The transverse-field Ising model on a centred octahedron, at Γ = 0.5

With Pauli matrices on 7 sites, H = C − Γ Σ Xᵢ and C = Σ J ZᵢZⱼ over 18 bonds:
J = −1 on the path 1–2–…–7, 1–3, 1–4, 1–5, 1–7, 2–5, 2–6, 2–7, 3–6, 3–7, 4–6, 4–7, 5–7
Bound the lowest energy E₀.

Bounds are rounded outwards (lower ones down, upper ones up), and the values g(b) are rounded down before they are summed. Errors come from the printed bounds.

C is least, −18, in 2 configurations, such as all up. So −18 − 7×0.5 = −21.5 ≤ E₀ ≤ −18. Give each site half of its bonds' energy, of size at most ½Σ|J|. Xᵢ anticommutes with that, so E₀ ≥ −6×√(0.5² + 2.5²) − √(0.5² + 3²) ≥ −18.339.

No off-diagonal element is positive, so E₀ ≥ min Hψ/ψ over configurations, for any ψ > 0 (Barta). Take ψ = r^(C/2) with r = 0.6. If flipping site i raises C by 2bᵢ, then Hψ/ψ = Σ g(bᵢ) with g(b) = −b/2 − 0.5×0.6ᵇ, which is at least −3.024 at b = 6, −2.539 at 5, −2.065 at 4, −1.608 at 3, −1.18 at 2, −0.8 at 1, −0.5 at 0, −0.334 at −1, −0.389 at −2, −0.815 at −3, −1.859 at −4, −3.931 at −5, −7.717 at −6. The worst configuration at each value of C:
C | configurations | down spins of the worst | Hψ/ψ
−18 | 2 | {} | g(6) + 6g(5) ≥ −18.258
−8 | 12 | {1} | g(5) + g(4) + 4g(3) + g(−5) ≥ −14.967
−6 | 2 | {1…6} | 6g(3) + g(−6) ≥ −17.365
−2 | 24 | {1,2} | 2g(3) + g(2) + 2g(1) + 2g(−3) ≥ −7.626
0 | 28 | {1…5} | g(3) + 4g(1) + g(−3) + g(−4) ≥ −7.482
2 | 30 | {2,4} | g(2) + 4g(1) + 2g(−5) ≥ −12.242
4 | 24 | {1,2,4} | g(1) + g(0) + 3g(−1) + 2g(−3) ≥ −3.932
6 | 6 | {2,3,4,5} | 4g(−1) + g(−2) + 2g(−3) ≥ −3.355
So Barta's bound is E₀ ≥ −18.258.

The eigenvector certifies −18.170929 ≤ E₀ ≤ −18.170928. It has mean X ≈ 0.10, and weight ≈ 0.98 on the 2 minima of C. Optimized Barta and Rayleigh bounds, with sizes counted after symmetry, and errors from that upper end relative to the 0.170928 that it gains below −18:
  log ψ ∝ C (1 parameter): −18.240 (40%) and −18.160 (6.4%)
  a weight per bond (2 parameters): −18.1807 (5.7%) and −18.1620 (5.2%)
  + ZᵢZⱼ at distance 2 (3 parameters): −18.1748 (2.3%) and −18.1650 (3.5%)
  + any function of each bᵢ (8 parameters): −18.170930 (<0.01%) and −18.170928 (<0.01%)
Minimizing ⟨H⟩ subject only to ⟨O†O⟩ ≥ 0 needs no enumeration. It gives −18.201 (18%; 11 moments) with O spanned by 1 and single Paulis, −18.201 (18%; 20 moments) with bond ZZ too and −18.17110 (0.10%; 74 moments, 0.2 s) with all bond strings.

The two simple lower bounds at other fields, each retuned:
Γ | anticommutation ≥ | r | Barta ≥ | E₀ ≤
0.25 | −18.09 | 0.53 | −18.07 | −18.04
1 | −19.32 | 0.67 | −18.91 | −18.68
3 | −27.68 | 0.8236 | −25.76 | −24.62
10 | −72.29 | 0.9475 | −71.07 | −70.54